Closed-walk bounds for the Kitaev model on a bond-depleted square-octagon lattice, K = (1, 1, 1, 1)

Spins 1/2, with their three Pauli matrices Γ, sit on an infinite square-octagon lattice with 1/12 of its bonds removed. Its 2D cell has eight sites (A1, A2, B1, B2, C1, C2, D1, D2), and B2(−1,0) is B2 shifted by (−1,0) cells. Each cell's eleven bonds form four symmetry classes:
class 1, K₁ = 1: A1–B1, A1–B2, A2–B1, A2–B2 (making squares)
class 2, K₂ = 1: C1–D1, C1–D2, C2–D1, C2–D2 (making squares)
class 3, K₃ = 1: B1–B2(−1,0) (making dimers)
class 4, K₄ = 1: A1–C1, A2–C2(0,1) (making dimers)
A site uses a different Γ for each of its bonds in H = Σ K ΓᵢΓⱼ. Bound the ground-state energy per site, e, without assuming a flux sector.

Bounds are rounded outwards (lower ones down, upper ones up), and any percentage after “over” down. Gaps come from the printed bounds.

Kitaev's mapping turns H into free Majorana fermions with conserved bond signs uᵢⱼ = −uⱼᵢ = ±1. For the best signs, e = −⟨|ε|⟩/2, averaged over the eigenvalues ε of Mᵢⱼ = iKuᵢⱼ. Row sums show |ε| ≤ 3. The moments μₙ = ⟨εⁿ⟩ count closed walks, and odd loops cancel against their reverses. Let w₁, w₂ be the mean product of iu around these loops, from −1 (π flux) to 1:
w₁: A1–B1–A2–B2, one square a cell
w₂: C1–D1–C2–D2, one square a cell
With ΣK² = 3 at A1, 3 at B1, 3 at C1 and 2 at D1,
  μ₂ = 11/4
  μ₄ = 51/4 + w₁ + w₂
  μ₆ = 275/4 + 12w₁ + 9w₂
  μ₈ = 1611/4 + 112w₁ + 66w₂

Cauchy–Schwarz gives e ≥ −√μ₂/2 ≥ −0.8292. An even polynomial that touches t = |ε| from above at 1 and 2 uses more:
  44 + 75t² − 12t⁴ + t⁶ − 108t = (t − 1)²(t − 2)²(11 + 6t + t²) ≥ 0.
Averaging gives 108⟨|ε|⟩ ≤ 166 − 3w₂, which is at most 169, at w₂ = −1. So e ≥ −169/216 > −0.7825.

For a trial sector, take u = 1 along each bond as listed, but −1 on A1–B1 and C2–D2, repeated in every cell. Then w₁ = −1 and w₂ = −1, and this sector has μ₄ = 43/4 and μ₆ = 191/4. Hölder's inequality gives e ≤ −√(μ₂³/μ₄)/2 ≤ −0.6954, and polynomials under |ε| of degree at most 8, 12, 16, 20 and 60 give −0.7509, −0.7665, −0.7739, −0.7739 and −0.7739. An uncertified band sum is −0.7740.

Any even polynomial above |ε| on [0, 3] bounds e from below once every loop is given its worst flux. A linear program picks one of each degree, and Sturm's theorem checks it. The last two columns describe the uncertified optimum, and like the gap they use the loop relations.
degree | loop types | e ≥ | with loop relations | relative gap to −0.7739 | touches at t | w₁, w₂
2 | 0 | −0.8292 | −0.8292 | 7.1% | 1.7 | –
4 | 2 | −0.8051 | −0.8051 | 4.0% | 1.5, 3.0 | −1, −1
6 | 2 | −0.7804 | −0.7804 | 0.84% | 1.0, 2.2 | −1, −1
8 | 2 | −0.7785 | −0.7785 | 0.59% | 1.0, 2.1, 3.0 | −1, −1
10 | 4 | −0.7750 | −0.7750 | 0.14% | 0.8, 1.7, 2.3 | −1, −1
12 | 4 | −0.7747 | −0.7747 | 0.10% | 0.8, 1.6, 2.2, 3.0 | −1, −1
14 | 8 | −0.7745 | −0.7741 | 0.026% | 0.7, 1.4, 2.0, 2.3 | −0.99, −1
16 | 19 | −0.7745 | −0.7740 | 0.013% | 0.7, 1.3, 1.9, 2.3 | −1, −1
18 | 31 | −0.7745 | −0.7740 | 0.013% | 0.7, 1.3, 1.9, 2.3 | −1, −1
20 | 50 | −0.7745 | −0.7740 | 0.013% | 0.7, 1.3, 1.9, 2.3, 2.7 | −1, −1
The 1514 loop relations at degree 20 are among the linear inequalities that follow when two loops' signs fix that of a third.

The best lower bound is the table's entry for degree 16 with loop relations, from a separate polynomial that isn't printed. So −0.7740 ≤ e ≤ −0.7739. At degree 20 with the loop relations, w₁ ≥ −0.98 would force e ≥ −0.7736, so over 99% of those squares have π flux; and w₂ ≥ −0.99 would force e ≥ −0.7737, so over 99% of those squares have π flux.